Local energies for the Ising model in a tilted field on an open chain of four sites

The bonds ⟨ij⟩ are 1–2, 2–3, 3–4. With Pauli matrices, H = Σ J ZᵢZⱼ − Σ h Xᵢ − Σ b Zᵢ. Enclose the lowest eigenvalue E₀ for
  (a) J = 1; h = 2; b = 1
  (b) J = −1; h = 3; b = 1
  (c) J = 2; h = 1; b = 3 on sites 1, 4 and 1 elsewhere

Bounds are rounded outwards (lower ones down, upper ones up). Percentages come from the rounded numbers as printed.

(a) No off-diagonal element is positive, so by Perron–Frobenius some ground state is nonnegative and has every symmetry. Up to the site permutation (1 4)(2 3), the amplitudes (with their weights) are ψ₁ on ↑↑↑↑ (1), ψ₂ on ↓↑↑↑ (2), ψ₃ on ↑↓↑↑ (2), ψ₄ on ↓↓↑↑ (2), ψ₅ on ↓↑↓↑ (2), ψ₆ on ↓↑↑↓ (1), ψ₇ on ↑↓↓↑ (1), ψ₈ on ↓↓↓↑ (2), ψ₉ on ↓↓↑↓ (2), ψ₁₀ on ↓↓↓↓ (1). The weight w counts the configurations that share an amplitude. H is symmetric for the squared norm Σ wψ², and ⟨H⟩ = Σ wψ(Hψ)/Σ wψ². On the amplitudes, H acts as
  (Hψ)₁ = −ψ₁ − 4ψ₂ − 4ψ₃
  (Hψ)₂ = −2ψ₁ − ψ₂ − 2ψ₄ − 2ψ₅ − 2ψ₆
  (Hψ)₃ = −2ψ₁ − 3ψ₃ − 2ψ₄ − 2ψ₅ − 2ψ₇
  (Hψ)₄ = −2ψ₂ − 2ψ₃ + ψ₄ − 2ψ₈ − 2ψ₉
  (Hψ)₅ = −2ψ₂ − 2ψ₃ − 3ψ₅ − 2ψ₈ − 2ψ₉
  (Hψ)₆ = −4ψ₂ − ψ₆ − 4ψ₉
  (Hψ)₇ = −4ψ₃ − ψ₇ − 4ψ₈
  (Hψ)₈ = −2ψ₄ − 2ψ₅ − 2ψ₇ + 3ψ₈ − 2ψ₁₀
  (Hψ)₉ = −2ψ₄ − 2ψ₅ − 2ψ₆ + ψ₉ − 2ψ₁₀
  (Hψ)₁₀ = −4ψ₈ − 4ψ₉ + 7ψ₁₀
The row sums are −9, −9, −11, −7, −11, −9, −9, −5, −7, −1, so E₀ ≥ −11 (Gershgorin).

For any positive ψ, the lowest level is a weighted average of the entry-by-entry ratios Hψ/ψ, as the overlap of ψ with that nonnegative ground state shows. So the least ratio is a lower bound (Barta), while ⟨H⟩ is an upper bound. ψ = (5, 4, 6, 3, 5, 4, 5, 3, 3, 2) gives Hψ = (−45, −38, −54, −29, −47, −32, −41, −21, −25, −10), with ratios of about −9, −9.5, −9, −9.67, −9.4, −8, −8.2, −7, −8.33, −5. The least gives E₀ ≥ −29/3 ≥ −9.6667, and ⟨H⟩ = (−225 − 304 − 648 − 174 − 470 − 128 − 205 − 126 − 150 − 20)/(25 + 32 + 72 + 18 + 50 + 16 + 25 + 18 + 18 + 4) = −1225/139 ≤ −8.8129.

ψ = (13, 11, 15, 8, 13, 9, 11, 6, 7, 4) gives Hψ = (−117, −97, −135, −70, −117, −81, −95, −54, −61, −24), with ratios of about −9, −8.82, −9, −8.75, −9, −9, −8.64, −9, −8.71, −6. The least gives E₀ ≥ −9, and ⟨H⟩ = (−1521 − 2134 − 4050 − 1120 − 3042 − 729 − 1045 − 648 − 854 − 96)/(169 + 242 + 450 + 128 + 338 + 81 + 121 + 72 + 98 + 16) = −311/35 ≤ −8.8857.

Hence −9 ≤ E₀ ≤ −8.8857, a gap of 1.9% of the trial energy's depth below the best unsymmetrized configuration (at −3). Numerically (uncertified) E₀ ≈ −8.8934, so the lower bound has 93% of the slack.

(b) Now
  (Hψ)₁ = −7ψ₁ − 6ψ₂ − 6ψ₃
  (Hψ)₂ = −3ψ₁ − 3ψ₂ − 3ψ₄ − 3ψ₅ − 3ψ₆
  (Hψ)₃ = −3ψ₁ − ψ₃ − 3ψ₄ − 3ψ₅ − 3ψ₇
  (Hψ)₄ = −3ψ₂ − 3ψ₃ − ψ₄ − 3ψ₈ − 3ψ₉
  (Hψ)₅ = −3ψ₂ − 3ψ₃ + 3ψ₅ − 3ψ₈ − 3ψ₉
  (Hψ)₆ = −6ψ₂ + ψ₆ − 6ψ₉
  (Hψ)₇ = −6ψ₃ + ψ₇ − 6ψ₈
  (Hψ)₈ = −3ψ₄ − 3ψ₅ − 3ψ₇ + ψ₈ − 3ψ₁₀
  (Hψ)₉ = −3ψ₄ − 3ψ₅ − 3ψ₆ + 3ψ₉ − 3ψ₁₀
  (Hψ)₁₀ = −6ψ₈ − 6ψ₉ + ψ₁₀
The row sums are −19, −15, −13, −13, −9, −11, −11, −11, −9, −11, so E₀ ≥ −19.

ψ = (6, 4, 3, 3, 2, 3, 2, 2, 2, 2) gives Hψ = (−84, −54, −42, −36, −27, −33, −28, −25, −24, −22), with ratios −14, −13.5, −14, −12, −13.5, −11, −14, −12.5, −12, −11. The least gives E₀ ≥ −14, and ⟨H⟩ = (−504 − 432 − 252 − 216 − 108 − 99 − 56 − 100 − 96 − 44)/(36 + 32 + 18 + 18 + 8 + 9 + 4 + 8 + 8 + 4) = −1907/145 ≤ −13.1517.

ψ = (20, 12, 10, 8, 6, 7, 7, 6, 5, 5) gives Hψ = (−272, −159, −133, −107, −81, −95, −89, −72, −63, −61), with ratios of about −13.6, −13.25, −13.3, −13.375, −13.5, −13.57, −12.71, −12, −12.6, −12.2. The least gives E₀ ≥ −68/5 = −13.6, and ⟨H⟩ = (−5440 − 3816 − 2660 − 1712 − 972 − 665 − 623 − 864 − 630 − 305)/(400 + 288 + 200 + 128 + 72 + 49 + 49 + 72 + 50 + 25) ≤ −13.2685.

Hence −13.6 ≤ E₀ ≤ −13.2685, a gap of 5.3% of the trial energy's depth below the best unsymmetrized configuration (at −7). Numerically E₀ ≈ −13.2932, so the lower bound has 93% of the slack.

(c) Now
  (Hψ)₁ = −2ψ₁ − 2ψ₂ − 2ψ₃
  (Hψ)₂ = −ψ₁ − ψ₄ − ψ₅ − ψ₆
  (Hψ)₃ = −ψ₁ − 8ψ₃ − ψ₄ − ψ₅ − ψ₇
  (Hψ)₄ = −ψ₂ − ψ₃ + 2ψ₄ − ψ₈ − ψ₉
  (Hψ)₅ = −ψ₂ − ψ₃ − 6ψ₅ − ψ₈ − ψ₉
  (Hψ)₆ = −2ψ₂ + 2ψ₆ − 2ψ₉
  (Hψ)₇ = −2ψ₃ − 6ψ₇ − 2ψ₈
  (Hψ)₈ = −ψ₄ − ψ₅ − ψ₇ + 4ψ₈ − ψ₁₀
  (Hψ)₉ = −ψ₄ − ψ₅ − ψ₆ + 4ψ₉ − ψ₁₀
  (Hψ)₁₀ = −2ψ₈ − 2ψ₉ + 14ψ₁₀
The row sums are −6, −4, −12, −2, −10, −2, −10, 0, 0, 10, so E₀ ≥ −12.

ψ = (2, 1, 6, 1, 3, 1, 4, 1, 1, 1) gives Hψ = (−18, −7, −58, −7, −27, −2, −38, −5, −2, 10), with ratios of about −9, −7, −9.67, −7, −9, −2, −9.5, −5, −2, 10. The least gives E₀ ≥ −29/3 ≥ −9.6667, and ⟨H⟩ = (−36 − 14 − 696 − 14 − 162 − 2 − 152 − 10 − 4 + 10)/(4 + 2 + 72 + 2 + 18 + 1 + 16 + 2 + 2 + 1) = −9.

ψ = (5, 2, 16, 2, 6, 1, 11, 2, 1, 1) gives Hψ = (−46, −14, −152, −17, −57, −4, −102, −12, −6, 8), with ratios of about −9.2, −7, −9.5, −8.5, −9.5, −4, −9.27, −6, −6, 8. The least gives E₀ ≥ −19/2 = −9.5, and ⟨H⟩ = (−230 − 56 − 4864 − 68 − 684 − 4 − 1122 − 48 − 12 + 8)/(25 + 8 + 512 + 8 + 72 + 1 + 121 + 8 + 2 + 1) = −3540/379 ≤ −9.3403.

Hence −9.5 ≤ E₀ ≤ −9.3403, a gap of 12% of the trial energy's depth below the best unsymmetrized configuration (at −8). Numerically E₀ ≈ −9.3913, so the lower bound has 68% of the slack.